Testing second-order perturbation theory for a linear rotor in an axial field

(a) A linear rotor has H = L² + V with V = cos²θ, in units of its rotational constant. E₀ is its lowest energy. Let C be the energy through second order in P = V. First order is too high and the second-order term is negative, which suggests E₀ ≥ C. Prove or refute this.
(b) As in (a), with V = 3 cos²θ.

Bounds are rounded outwards (lower ones down, upper ones up), energy variances are rounded up, and in the proof C is rounded towards E₀. Gaps and percentages come from the rounded numbers as printed.

(a) The ground state has no node, so work among functions of θ alone. Here ∇²ψ = ψ″ + ψ′ cot θ, with weight sin θ. With c = cos θ ∈ [−1, 1], V = c².

Without P = c² the state is φ = 1, at energy 0. Averaging over the normalized measure, ⟨cⁿ⁺²⟩/⟨cⁿ⟩ = (n + 1)/(n + 3) and odd moments vanish, so ⟨c²⟩ = 1/3 and ⟨c⁴⟩ = 1/5. Then the first order is ⟨c²⟩ = 1/3. The correction gφ solves −∇²g = 1/3 − c², and matching powers gives g = −c²/6. The second order is
  ⟨g(P − 1/3)⟩ = ⟨−c⁴/6 + c²/18⟩ = −1/30 + 1/54 = −2/135
so C = 1/3 − 2/135 = 43/135 < 0.318519.

Let E₁ be the next level in this sector. Without V, level n is n(n + 1). Since
  V = c² ≥ 0
min–max gives E₁ ≥ 2. If E₁ ≥ ρ, then (H − E₀)(H − ρ) ≥ 0, so a state of mean energy η < ρ and variance σ² gives Temple's bounds η − σ²/(ρ − η) ≤ E₀ ≤ η.

For ψ = 1 − 3c²/20, Hψ = −3c⁴/20 + c²/10 + 3/10. Averaging over the normalized measure, ⟨cⁿ⁺²⟩/⟨cⁿ⟩ = (n + 1)/(n + 3) and odd moments vanish, so ⟨c²⟩ = 1/3, ⟨c⁴⟩ = 1/5, ⟨c⁶⟩ = 1/7 and ⟨c⁸⟩ = 1/9. Then
  ‖ψ‖² = ⟨9c⁴/400 − 3c²/10 + 1⟩ = 9/2000 − 1/10 + 1 = 1809/2000
  (ψ, Hψ) = ⟨9c⁶/400 − 33c⁴/200 + 11c²/200 + 3/10⟩ = 9/2800 − 33/1000 + 11/600 + 3/10 = 12119/42000
  ‖Hψ‖² = ⟨9c⁸/400 − 3c⁶/100 − 2c⁴/25 + 3c²/50 + 9/100⟩ = 1/400 − 3/700 − 2/125 + 1/50 + 9/100 = 1291/14000
so η = (12119/42000)/(1809/2000) = 12119/37989 and σ² = (1291/14000)/(1809/2000) − (12119/37989)² < 0.000182. Thus E₀ ≥ 12119/37989 − 0.000182/(2 − 12119/37989) > 0.318905. That exceeds C, so the claim is true here.

So 0.318905 ≤ E₀ ≤ 0.319014, a gap of 0.034% of the zero-point energy. Numerically (uncertified) E₀ ≈ 0.3190001. On the same scale the lower bound misses it by 0.030%, and the upper by 0.0044%. C ≈ 0.3185185 lies below the numerical E₀ by 0.15% of that scale.

(b) With c = cos θ ∈ [−1, 1], V = 3c².

Without P = 3c² the state is φ = 1, at energy 0. Averaging over the normalized measure, ⟨cⁿ⁺²⟩/⟨cⁿ⟩ = (n + 1)/(n + 3) and odd moments vanish, so ⟨c²⟩ = 1/3 and ⟨c⁴⟩ = 1/5. Then the first order is ⟨3c²⟩ = 1. The correction gφ solves −∇²g = 1 − 3c², and matching powers gives g = −c²/2. The second order is
  ⟨g(P − 1)⟩ = ⟨−3c⁴/2 + c²/2⟩ = −3/10 + 1/6 = −2/15
so C = 1 − 2/15 = 13/15 < 0.866667.

For real W(θ), integrating ‖ψ′ + Wψ‖² by parts gives H = A†A + U, with A = d/dθ + W and U = V + div W − W², where div W = W′ + W cot θ. As A†A ≥ 0, E₀ ≥ inf U, and a number lies under U if the difference can be written with no negative term. With W = (bc³ + ac) sin θ, U = b²c⁸ + (2ab − b²)c⁶ + (a² − 2ab + 5b)c⁴ + (−a² + 3a − 3b + 3)c² − a, and inf U is largest near a = −0.875 and b = −0.152. For W = (−3c³/20 − 7c/8) sin θ,
  div W = −3c⁴/4 − 87c²/40 + 7/8 and W² = −9c⁸/400 − 6c⁶/25 − 161c⁴/320 + 49c²/64
  U = 9c⁸/400 + 6c⁶/25 − 79c⁴/320 + 19c²/320 + 7/8
  U − 559/640 = (c² − 1/2)²(9c⁴/400 + 21c²/80 + 1/160) + 3c⁴/800 ≥ 0
so E₀ ≥ 559/640 > 0.873437. That exceeds C, so the claim is true here.

Upper bound. The mean energy of any trial state is at least E₀. Take ψ = 1 − 2c²/5, so that ψ′ = (4c/5) sin θ. Averaging over the normalized measure, ⟨cⁿ⁺²⟩/⟨cⁿ⟩ = (n + 1)/(n + 3) and odd moments vanish, so ⟨c²⟩ = 1/3, ⟨c⁴⟩ = 1/5 and ⟨c⁶⟩ = 1/7. Then
  norm = ⟨4c⁴/25 − 4c²/5 + 1⟩ = 4/125 − 4/15 + 1 = 287/375
  kinetic = ⟨−16c⁴/25 + 16c²/25⟩ = −16/125 + 16/75 = 32/375
  potential = ⟨12c⁶/25 − 12c⁴/5 + 3c²⟩ = 12/175 − 12/25 + 1 = 103/175
and E₀ ≤ (32/375 + 103/175)/(287/375) = 1769/2009 < 0.880538.

A more flexible state does better. Take ψ = 1 − 7c²/16 + c⁴/16, so that ψ′ = (7c/8 − c³/4) sin θ. With ⟨c⁸⟩ = 1/9 and ⟨c¹⁰⟩ = 1/11 as well,
  norm = ⟨c⁸/256 − 7c⁶/128 + 81c⁴/256 − 7c²/8 + 1⟩ = 1/2304 − 1/128 + 81/1280 − 7/24 + 1 = 2201/2880
  kinetic = ⟨−c⁸/16 + c⁶/2 − 77c⁴/64 + 49c²/64⟩ = −1/144 + 1/14 − 77/320 + 49/192 = 797/10080
  potential = ⟨3c¹⁰/256 − 21c⁸/128 + 243c⁶/256 − 21c⁴/8 + 3c²⟩ = 3/2816 − 7/384 + 243/1792 − 21/40 + 1 = 43867/73920
and E₀ ≤ (797/10080 + 43867/73920)/(2201/2880) = 21305/24211 < 0.879972.

So 0.873437 ≤ E₀ ≤ 0.879972, a gap of 0.74% of the zero-point energy. Numerically (uncertified) E₀ ≈ 0.8799339. On the same scale the lower bound misses it by 0.74%, and the upper bounds 0.880538 and 0.879972 by 0.069% and 0.0043%. C ≈ 0.8666667 lies below the numerical E₀ by 1.5% of that scale.